The monomer–dimer gas on the NbO net with two types of bond

The infinite NbO net has sites A, B and C in each cell (r₁,r₂,r₃). With a bare letter meaning cell 0, the bonds of type 1 are the translates of A–B, A–B(−1,−1,0), A–C, A–C(−1,0,−1) and B–C(0,1,0); those of type 2 are the translates of B–C(0,0,−1). Dimers cover bonds, no two sharing a site, with activity 2z on type 1 and z on type 2, where z = 1/2. Bound the pressure p = lim (ln Z)/N per site.

Bounds are rounded outwards (lower ones down, upper ones up). Gaps and percentages come from the printed numbers.

By Heilmann–Lieb the matching polynomial's roots are real, with squares x ≤ 4×6 = 24, as a path continues along bonds of total weight at most 6. So p is the mean of g(x) = ½ ln(1 + (1/2)x), whose derivatives alternate in sign. By Godsil, ⟨xᵏ⟩ counts closed walks of length 2k on the tree of self-avoiding paths, each outward step weighted by its activity over z.

From A, the paths of 1, 2, … steps weigh 8, 40, 224, 1232, 6592, and the closed walks of 2, 4, … steps 8, 8² + 4×2×5 = 104, 8³ + 2×8×40 + 4×2×5² + 224 = 1576, then 25896 and 447656.
From B or C, the paths of 1, 2, … steps weigh 7, 40, 214, 1160, 6380, and the closed walks of 2, 4, … steps 7, 7² + 2×2×6 + 2×5 + 6 = 89, 7³ + 2×7×40 + 2×2×6² + 2×5² + 6² + 214 = 1347, then 22189 and 384663.
With four rings of 6 bonds per cell, of total weight 128, the mean first departs from that on the tree of all non-reversing paths at k = 6: 7273150 − 12×128/3 = 7272638.

For k = 0, 1, …, the moments mₖ = ⟨xᵏ⟩ begin 1, 22/3, 94, 4270/3, 70274/3, 1216982/3, 7272638, 401109934/3. The means of (24 − x)xᵏ begin 50/3, 82, 2498/3, 32206/3, 469594/3, 2463218.

A Gauss, Radau or Lobatto rule replaces the spectrum by a few weighted nodes with the same moments up to order K, fixing none, one or both ends of x's range as nodes. The others are the roots of a polynomial that is orthogonal under the weight which vanishes at those ends. The rule integrates a Hermite interpolant of g, whose remainder has one sign, so rules with a node at 0 give lower bounds and the others upper bounds.
K = 1: Lobatto gives (25/36) g(0) + (11/36) g(24), so p ≥ 0.391.
   Gauss gives g(22/3), so p ≤ 0.771.
K = 2: Radau gives (181/423) g(0) + (242/423) g(141/11), so p ≥ 0.572.
   Radau gives 0.8735 g(123/25) + (181/1431) g(24) ≈ 0.5421 + 0.1622, so p ≤ 0.705.
K = 3: Lobatto gives 0.3580 g(0) + 0.5832 g(1249/123) + 0.05879 g(24) ≈ 0 + 0.526 + 0.075, so p ≥ 0.601.
   Gauss, from the roots of 181x² − 3303x + 7208, gives 0.6359 g(2.534) + 0.36412 g(15.714) ≈ 0.2602 + 0.3971, so p ≤ 0.658.
K = 4: Radau, from the roots of 901x² − 21368x + 99023, gives 0.2728 g(0) + 0.4799 g(6.317) + 0.2473 g(17.40) ≈ 0 + 0.3420 + 0.2809, so p ≥ 0.622.
   Radau, from the roots of 4024x² − 62237x + 105167, gives 0.5607 g(1.931) + 0.41025 g(13.536) + 0.02907 g(24) ≈ 0.1894 + 0.4205 + 0.0373, so p ≤ 0.648.
K = 5: Lobatto, from the roots of 105167x² − 2191846x + 8488711, gives 0.2421 g(0) + 0.4442 g(5.141) + 0.29877 g(15.701) + 0.01495 g(24) ≈ 0 + 0.2827 + 0.3257 + 0.0192, so p ≥ 0.627.
   Gauss, from the roots of 16211x³ − 473422x² + 3405115x − 3542832, gives 0.45231 g(1.248) + 0.37245 g(9.482) + 0.17524 g(18.47) ≈ 0.110 + 0.325 + 0.204, so p ≤ 0.639.
K = 6: Radau, from the roots of 73809x³ − 2550881x² + 24880369x − 59584357, gives 0.1990 g(0) + 0.37414 g(3.5609) + 0.29707 g(11.820) + 0.12981 g(19.180) ≈ 0 + 0.19130 + 0.28711 + 0.15317, so p ≥ 0.6315.
   Radau, from the roots of 1232905x³ − 32473786x² + 204348963x − 177145318, gives 0.4119256 g(1.028374) + 0.358772 g(8.13402) + 0.2215681 g(17.17685) + 0.007734 g(24) ≈ 0.085450 + 0.291099 + 0.250434 + 0.009919, so p ≤ 0.6370.

Gaps are relative to the last row's midpoint, p ≈ 0.634, and some odd K are skipped.
K | p ≥ | p ≤ | gap/p
6 | 0.6315 | 0.6370 | 0.87%
7 | 0.6325 | 0.6352 | 0.43%
8 | 0.6334 | 0.6347 | 0.21%
10 | 0.63384 | 0.63416 | 0.050%
12 | 0.633951 | 0.634031 | 0.013%
13 | 0.633964 | 0.634005 | 0.0065%
These rules and 13 exact moments took 0.6 s. The Mayer series begins 11/6 − 47/8 + 2135/72 − 35137/192 ≈ −157.4, with growing terms. At K = 8, knowing only x ≤ 48 gives p ≤ 0.6350, and having no ceiling p ≤ 0.6352, which multiply the gap by 1.2 and 1.4.

The covered share of the sites is ρ = ⟨zx/(1 + zx)⟩. Its derivatives in x alternate too, and the rules without the top node are Padé approximants. These are the first few.
ρ ≤ 22z/(3 + 22z) ≤ 0.7858
ρ ≥ 242z/(33 + 423z) ≥ 0.4948
ρ ≤ (3982z + 21624z²)/(543 + 9909z + 21624z²) ≤ 0.6785
ρ ≥ (19822z + 216014z²)/(2703 + 64104z + 297069z²) ≥ 0.5862
ρ ≤ (356642z + 5843782z² + 10628496z³)/(48633 + 1420266z + 10215345z² + 10628496z³) ≤ 0.6395
K = 13 gives 0.62137 ≤ ρ ≤ 0.62171. The Bethe approximation, which ignores rings, gives p ≈ 0.633936, and that lies 0.0044% of p below the lower bound.